The dipole moment μ_z of the methaniminium ion from density matrices under an energy cap

The methaniminium ion, H₂CNH₂⁺, has the twofold axis z pointing from C to N, and its two ends twisted by τ from the planar (yz) form. It has C–H = 1.10 Å, C–N = 1.28 Å, N–H′ = 1.03 Å, ∠HCN = 120°, ∠H′NC = 122° and τ = 0°. Ĥ is the Coulomb Hamiltonian of 8 electrons (8 more are frozen) in 8 orbitals: 1b₂² 5a₁² 2b₂² 1b₁² of Hartree–Fock (RHF) in cc-pVDZ, and the lowest 4 of the 6 virtual combinations closest to the STO-3G space. Its rounded integrals define a finite-basis problem, not the continuum one. Energies are in mEh, with totals counted from E(RHF) = −94.394 Eh. The Fock levels are 1b₂ −1022 (48% on N), 5a₁ −963 (41% on C), 2b₂ −832, 1b₁ −777 (72% on N), 2b₁ −57 (72% on C), 3b₂ 239 (40% on H′), 6a₁ 246 (61% on H′) and 7a₁ 310 (57% on H). Percentages are uncertified weights of orbitals on sets of like atoms and, below, of vectors in excitations i → a of the RHF determinant (only the largest are listed).

ψ is the lowest of 480 ¹A₁ states (in C₂v), and A is the dipole moment μ_z, Σqz over all charges q, about the centre of nuclear charge (in D). Operators are projected on these states. Enclose ⟨A⟩ in ψ by semidefinite programs over the 337 elements of the one- and two-electron density matrices, given the electron number N, the spin S and an upper bound U on the energy. Bounds are rounded outwards. Widths are taken from the printed bounds; other table entries, intermediate steps and diagnostics use unrounded values.

The one-electron matrix of A has the rounded eigenvalues −5.14, −4.62, −2.88, −0.48, 1.67, 3.23, 4.92, 5.7, and the frozen electrons add −1.89. Filling the unrounded ones from either end with 4 pairs gives A₋ = −28.2 ≤ A ≤ A₊ = 29.2. Shell by shell, RHF gives −1.890 (frozen electrons) − 2×1.676 (1b₂) + 2×1.667 (5a₁) + 2×2.276 (2b₂) − 2×1.281 (1b₁) ≈ 0.08. Every state has ⟨O†O⟩ ≥ 0 for O ~ aa (D), a†a† (Q) and a†a (G), and ⟨O†O + OO†⟩ ≥ 0 for aaa (T1) and a†aa (T2). For O ~ a†a that keep its spin and spatial symmetry, the eigenstate ψ also obeys 7 Brillouin equations ⟨[Ĥ, O]⟩ = 0 (B) and, being the lowest, stability, ⟨[O†, [Ĥ, O]]⟩ ≥ 0 (St). So ⟨A⟩ lies between the extremes of A over all density matrices that pass these tests and have ⟨Ĥ⟩ ≤ U; no gap is needed. With U = −41.61, from full CI, verified dual solutions give these intervals, whose widths are in units of 0.467, the distance from RHF's 0.082 to the uncertified true 0.549:
conditions | largest block | seconds | energy ≥ | ⟨A⟩ | width
D and occupations ≤ 2 | 15 | 0.41 | −2228 | [−16.1, 17.0] | 71
DQ | 15 | 0.55 | −128 | [−3.1, 4.2] | 16
DQG | 22 | 1.1 | −53 | [−1.0, 1.9] | 6.2
DQG + B | 22 | 1.1 | −53 | [0.03, 1.03] | 2.1
DQG + T1 + T2 | 144 | 27 | −41.88 | [0.33, 0.77] | 0.94
DQG + T1 + T2 + B | 144 | 29 | −41.88 | [0.47, 0.63] | 0.34

B removes 66% of the DQG width. It cannot raise the energy bound, since the relaxed set is closed under orbital rotations. T1 and T2 take the distance from that bound to U from 11.39 to 0.27, for which a square-root law predicts a width of 2.9×√(0.27/11.39) ≈ 0.45; it is 0.44. Keeping occupations between 0 and 2, DQG + B gives [−0.1, 1.2] without D, [−0.1, 1.2] without Q and [−1.5, 2.5] without G.

On states of this N and S, with the squares O†O sorted by O's spin, the DQG certificates read, with rounded multipliers, A + 1.0 ⪰ 0.0627(U − Ĥ) + squares, whose mean in ψ includes 58% from singlet G, 21% from triplet G and 8.0% from singlet D; and 1.9 − A ⪰ 0.0624(U − Ĥ) + squares, whose mean in ψ includes 58% from singlet G, 23% from triplet G and 8.5% from singlet D. DQG's extreme one-electron density matrices (uncertified) differ most in:
element | of A | at the minimum | in ψ | at the maximum
1b₁–2b₁ | 2.68 | −0.079 | 0.061 | 0.182
2b₂–3b₂ | 2.22 | −0.092 | 0.003 | 0.088
5a₁–6a₁ | 1.15 | −0.056 | −0.009 | 0.018
5a₁–7a₁ | 0.94 | −0.027 | 0.003 | 0.036
The minimum has |⟨[Ĥ, O]⟩| = 160 for the rotation of 1b₁ into 2b₁, and a violated doublet T2 condition, led by a†(2b₁) a(2b₁) a(1b₁). The maximum has |⟨[Ĥ, O]⟩| = 170 for the rotation of 1b₁ into 2b₁, and a violated doublet T2 condition, led by a†(2b₁) a(2b₁) a(1b₁).

Looser caps give these intervals, beside the extremes over genuine states under the same cap:
cap U | all ¹A₁ states (uncertified) | DQG | DQG + B | DQG + B + St
none | – | [−28.2, 29.2] | [−26.4, 26.6] | [−12.7, 13.7]
0 (RHF) | [−2.2, 3.2] | [−2.6, 3.5] | [−0.5, 1.9] | [−0.5, 1.9]
−40.5 (CISD) | [0.11, 0.99] | [−1.0, 2.0] | [0.0, 1.1] | [0.0, 1.1]
−41.61 (full CI) | [0.525, 0.572] | [−1.0, 1.9] | [0.03, 1.03] | [0.03, 1.03]

Under the RHF cap, DQG + B gives a narrower interval than perfect knowledge of which density matrices belong to states would. With no cap, B and St leave 46% of DQG's interval, and B alone 92%. The RHF value, 0.082, is first excluded by DQG + T1 + T2, and DQG + T1 + T2 + B proves that correlation in this space raises ⟨A⟩ by 0.38 to 0.55 D. ⟨A⟩ is positive, as DQG + B is the first to prove.